A wire with seven sharp bends

A hard-walled strip of width 1 has mitred corners. Its centre line comes from infinity, turns 150° left at A, runs 2.5, turns 75° right at B, runs 2, turns 30° right at C, runs 3.5, turns 120° left at D, runs 2.5, turns 90° right at E, runs 2, turns 60° left at F, runs 2, turns 135° right at G, and goes on for ever. Bound the eigenvalues λₙ of −∇² below the continuum's edge π².

Bounds are rounded outwards (lower ones down, upper ones up), and the sector's radius is rounded down. Gaps and binding energies come from the printed numbers.

A 30° sector of radius 3.863 fits into the outer corner at A, out to the inner corner. The first zero of J₆ is below 9.937, so λ₁ ≤ (9.937/3.863)² ≤ 6.618, which is already below the edge.

Let the two leads start 1/4 beyond the first and last inner corners. Cut each lead off. A hard wall at the cut raises the levels. A Robin wall with the coefficient κ = √(t − ε), where t is that lead's threshold, can only lower any level that lies below the energy ε. With ε at the edge, finite elements (Lehmann–Goerisch from below, Ritz from above) bracket the count:

lead kept, in widths | Robin levels ≥ | hard levels ≤ | count | time
0 | 5.631, 6.654, 7.894, 9.286, 9.641, 10.28 | 5.997, 7.343, 7.897, 9.298, 9.671, 10.44 | 5 | 0.9 s
1/2 | 5.781, 6.900, 7.894, 9.288, 9.646, 10.25 | 5.836, 7.025, 7.897, 9.293, 9.665, 10.41 | 5 | 0.9 s
3/2 | 5.804, 6.956, 7.894, 9.289, 9.650, 10.12 | 5.813, 6.964, 7.897, 9.292, 9.661, 10.37 | 5 | 1.0 s

Putting ε at each level gives the lower bounds below, and trial tails that decay at the rate κ give the upper ones. Binding is the edge minus the upper bound.

n | κ | lower | upper | binding/edge | gap/binding
1 | 2.014 | 5.798 | 5.811 | 41.1% | 0.32%
2 | 1.705 | 6.9576 | 6.9611 | 29.5% | 0.12%
3 | 1.404 | 7.89549 | 7.89598 | 20.0% | 0.025%
4 | 0.7608 | 9.29013 | 9.29052 | 5.87% | 0.067%
5 | 0.4594 | 9.6554 | 9.6578 | 2.15% | 1.1%

The earlier Robin levels give the slightly better λ₁ ≥ 5.804.

By these tables, exactly five levels lie below the edge. By the same method, a lone bend has its lowest level in [9.8597, 9.8599] at 30°, [9.7195, 9.7199] at 60°, [9.5159, 9.5166] at 75°, [9.1690, 9.1702] at 90°, [7.9131, 7.9186] at 120°, [6.9769, 6.9784] at 135° and [5.8233, 5.8309] at 150°. So by the upper bounds λ₁ binds 1.00 times as strongly as the sharpest bend alone. The table gives the trial probabilities (uncertified).

n | AB | BC | CD | DE | EF | FG | both ends
1 | 50.1% | 0.6% | <0.1% | <0.1% | <0.1% | <0.1% | 49.3%
2 | <0.1% | <0.1% | <0.1% | <0.1% | 0.9% | 49.8% | 49.3%
3 | <0.1% | <0.1% | 48.2% | 50.7% | 1.1% | <0.1% | <0.1%
4 | <0.1% | 0.1% | 4.6% | 36.8% | 54.9% | 2.8% | 0.8%
5 | 32.0% | 49.4% | 8.1% | 0.2% | 0.1% | <0.1% | 10.2%